Three charges in a plane, odd under reflection: a moment bootstrap for the energy, and which identities to add

Particles 1 and 2 move in the xy plane with masses 1 and 10 and charges −1 and −1, around a fixed particle 3 of charge 4. The distances of 1 and 2 from 3 are a and b, and from each other u. Throughout, ∇² stands for Σ∇ᵢ²/mᵢ and ∇f·∇g for Σ∇ᵢf·∇ᵢg/mᵢ, summed over the moving particles. E is the lowest level with orbital angular momentum 0 whose spatial wave function is odd under y → −y. In units with ħ = 1, in which the Coulomb energy of unit charges at unit distance is 1,
  H = −∇²/2 + V, with V = −4/a − 4/b + 1/u.
A large variational calculation gives E ≈ −37.5654 (computed), and the continuum for this symmetry starts at −320/9 (the symmetry rules out s orbitals). The task is to prove a lower bound without a basis set.

The configurations are |a − b| ≤ u ≤ a + b. The cosines of the triangle's angles at 1, 2 and 3 are c₁ = (a² + u² − b²)/(2au), c₂ = (b² + u² − a²)/(2bu) and c = (a² + b² − u²)/(2ab). The Cartesian coordinates x₁, y₁, x₂, y₂ are measured from 3. The lowest state is unique and has no nodes beyond those that its symmetry forces, so it is χ times a function of a, b and u, where χ = x₁y₂ − y₁x₂. As ∇²χ = 0, ∇²(χf) = χΔf, where Δf = ∇²f + 2∇χ·∇f/χ. Then
  |∇a|² = 1, |∇b|² = 1/10, |∇u|² = 11/10, ∇a·∇b = 0, ∇a·∇u = c₁, ∇b·∇u = c₂/10, Δa = 3/a, Δb = 3/(10b), Δu = 33/(10u).

Let ψ be the lowest state, ⟨X⟩ the mean of X with weight |ψ|², and g = ∇ ln(ψ/χ). For any function f, ⟨f(H − E)⟩ = 0, which after integrating by parts reads
  ⟨f|g|²/2 + f(V − E) − Δf/4⟩ = 0.
For any vector field Y, integrating by parts gives
  ⟨Y·g + div Y/2⟩ = 0,
where div includes the weight |χ|², so that div(h∇v) = ∇h·∇v + hΔv. Here Y and ∇f must stay bounded near the charges, have no jumps, and grow at most like a power, so that no boundary term is left. The bootstrap keeps a few of these identities, forgets that they come from a wave function, and allows any probability distribution of the configuration and of g that satisfies them. The bound is the lowest energy of any allowed distribution. An identity that this distribution already satisfies can't improve it alone. One that it violates may not either, if other distributions tie with it. To prove a bound, add the identities with multipliers, so that f and Y become sums, and κ multiplies the virial theorem, ⟨|g|²/2 − V′/2⟩ = 0, where V′ is the derivative of V with respect to a dilation, which multiplies each term by its degree in length. Completing the square in g gives
  ⟨f(V − E) − κV′/2 − Δf/4 + div Y/2 − |Y|²/(2(f + κ))⟩ ≤ 0, provided that f ≥ 0 and f + κ ≥ 0.
So if the function in these brackets is nowhere negative with E₀ in place of E, then (E − E₀)⟨f⟩ ≥ 0, and E ≥ E₀. “Proved” means that this was verified rigorously for all configurations by Bernstein subdivision. Proved bounds are rounded down, and the gaps and their percentages come from the bounds and E as printed. Limits are for ε → 0⁺, and a vanishing probability can still add to a mean that is large there. The distributions are rounded, so they meet even the kept identities only to within about 3% of their terms.

Each round scans a list of 28 simple identities for single additions, taking each f with its matching Y. It also looks for groups, by adding all the identities up to some degree and, if they gain, dropping the least useful in turn. It sets aside additions that gain too little, are numerically doubtful, or would bring more than 8 new identities or 20 in all. Of the rest it keeps the one with the largest estimate of ln(old gap/new gap)/(n + 1), even if another has a better bound. Here n is the number of identities added, and the gap is to the computed E. Any other additions shown are picked afterwards, and only if their bounds are worse and don't nearly tie. The tests on the distributions also come afterwards, and play no part in the choice.

Start with (1), (2) and (3):
  (1) f = 1: ⟨|g|²⟩/2 − 4⟨1/a⟩ − 4⟨1/b⟩ + ⟨1/u⟩ − E = 0.
  (2) Y = ∇a: ⟨∇a·g⟩ + 3⟨1/a⟩/2 = 0.
  (3) Y = ∇b: ⟨∇b·g⟩ + 3⟨1/b⟩/20 = 0.
With f = 1 and Y = 2.67∇a + 26.67∇b, E ≥ −39.13 is proved, which leaves a gap of 1.6 to the computed E.
The allowed distribution with the lowest energy is about this one (computed), which no wave function has:
  probability 1 at a = 1/ε + 0.2, b = 0.2, u = 1/ε (particle 1 far away, in line on the same side of 3), with g = −2.7∇a − 26.7∇b
  probability 13ε at a = 0.2 + ε, b = ε, u = 0.2 (particle 2 at 3, in line on the same side of 3), with g = −2.7∇a − 26.7∇b
  probability 1.8ε at a = ε, b = 0.2 + ε, u = 0.2 (particle 1 at 3, in line on the same side of 3), with g = −2.7∇a − 26.7∇b

Round 1. Some of the candidate identities, tested on this distribution with E = −39.13:
  (4) Y = ∇u: ⟨∇u·g⟩ + 33⟨1/u⟩/20 = 0.
    Here the left side is −0.0300 + 0 ≈ −0.0300.
  (5) f = b: ⟨b|g|²⟩/2 − 3⟨1/b⟩/40 − 4 − 4⟨b/a⟩ + ⟨b/u⟩ − E⟨b⟩ = 0.
    Here the left side is 7.86 − 1.35 − 4.00 − 1.44 + 0 + 7.83 ≈ 8.90.
  (6) Y = b∇a: ⟨b∇a·g⟩ + 3⟨b/a⟩/2 = 0.
    Here the left side is −0.540 + 0.540 ≈ 0.000.
  (7) f = a: ⟨a|g|²⟩/2 − 3⟨1/a⟩/4 − 4 − 4⟨a/b⟩ + ⟨a/u⟩ − E⟨a⟩ = 0.
    Here the left side tends to +∞.
  (8) Y = a∇b: ⟨a∇b·g⟩ + 3⟨a/b⟩/20 = 0.
    Here the left side tends to −∞.
  (9) f = au: ⟨au|g|²⟩/2 − 33⟨a/u⟩/40 − 3⟨u/a⟩/4 + ⟨a⟩ − 4⟨au/b⟩ − 4⟨u⟩ − ⟨c₁⟩/2 − E⟨au⟩ = 0.
    Here the left side tends to +∞.
  (10) Y = au∇a: ⟨au∇a·g⟩ + 2⟨u⟩ + ⟨ac₁⟩/2 = 0.
    Here the left side tends to −∞.
  (11) Y = au∇b: ⟨au∇b·g⟩ + 3⟨au/b⟩/20 + ⟨ac₂⟩/20 = 0.
    Here the left side tends to −∞.
  (12) The virial theorem, from ⟨[H, G]⟩ = 0 for the generator G of dilations: ⟨|g|²⟩/2 − 2⟨1/a⟩ − 2⟨1/b⟩ + ⟨1/u⟩/2 = 0.
    Here the left side is 39.3 − 3.6 − 36.0 + 0 ≈ −0.3.
  (13) Y = a∇a: ⟨a∇a·g⟩ + 2 = 0.
    Here the left side tends to −∞.
Adding identities to those kept so far would give (computed):
  (4): no gain (meaning under about 1% of what is left to gain)
  (5), (6), (7) and (8): E ≥ −37.95
  (9), (10) and (11): no gain
  (12): no gain
  (7), (8) and (13): no gain
Keep (5), (6), (7) and (8). With f = 1 + 0.225a + 0.02b and Y = (2.8 + 0.07b)∇a + (26.68 + 6a)∇b, E ≥ −37.97 is proved, which leaves a gap of 0.40.
The allowed distribution with the lowest energy is about this one (computed), which no wave function has:
  probability 0.542 at a = 0.851, b = 0.059, u = 0.91 (in line on opposite sides of 3), with g = −2.4∇a − 26.7∇b
  probability 0.41 at a = 0.863, b = 0.051, u = 0.914 (in line on opposite sides of 3), with g = −2.3∇a − 26.7∇b
  probability 0.048 at a = 0.38, b = 0.47, u = 0.85 (in line on opposite sides of 3), with g = −2.6∇a − 26.4∇b
  probability 0.42ε² at a = ε + ε², b = ε², u = ε (both at 3, in line on the same side of 3), with g = −2.8∇a − 26.7∇b
  probability 0.32ε² at a = ε², b = ε + ε², u = ε (both at 3, in line on the same side of 3), with g = −2.8∇a − 26.7∇b

Round 2. Some of the candidate identities, tested on this distribution with E = −37.97:
  (14) Y = u∇a: ⟨u∇a·g⟩ + 3⟨u/a⟩/2 + ⟨c₁⟩/2 = 0.
    Here the left side is −2.15 + 1.68 + 0.50 ≈ 0.03.
  (13) as above.
    Here the left side is −1.97 + 2.00 ≈ 0.03.
  (4) as above.
    Here the left side is −5.04 + 1.82 ≈ −3.22.
  (15) f = u: ⟨u|g|²⟩/2 − 33⟨1/u⟩/40 + 1 − 4⟨u/a⟩ − 4⟨u/b⟩ − E⟨u⟩ = 0.
    Here the left side is 34.9 − 0.9 + 1.0 − 4.5 − 63.2 + 34.5 ≈ 1.8.
  (16) Y = b∇b: ⟨b∇b·g⟩ + 1/5 = 0.
    Here the left side is −0.201 + 0.200 ≈ −0.001.
  (12) as above.
    Here the left side is 38.4 − 3.1 − 35.5 + 0.6 ≈ 0.4.
  (17) Y = b∇u: ⟨b∇u·g⟩ + 33⟨b/u⟩/20 + ⟨c₂⟩/20 = 0.
    Here the left side is −0.384 + 0.140 + 0.050 ≈ −0.194.
Adding identities to those kept so far would give (computed):
  (14): E ≥ −37.94
  (13): E ≥ −37.91
  (4), (12), (14), (15) and (16): E ≥ −37.71
  (4): E ≥ −37.89
  (17): E ≥ −37.94
Keep (4), (12), (14), (15) and (16). Leaving one of them out would give, for example (computed):
  (4), (12), (14) and (15) alone: E ≥ −37.81
  (4), (14), (15) and (16) alone: E ≥ −37.78
With f = 1 + 16.35a + 75.8b + 1.1u, Y = (14.9 + 179b + 35u)∇a + (105.2 + 466a + 2000b)∇b − 0.96∇u and κ = 3, E ≥ −37.713 is proved, which leaves a gap of 0.15.
One more round was tried, but did not end in a better proved bound.

With 12 identities, the gap is 9.4% of the first one, and 7.3% of the binding energy.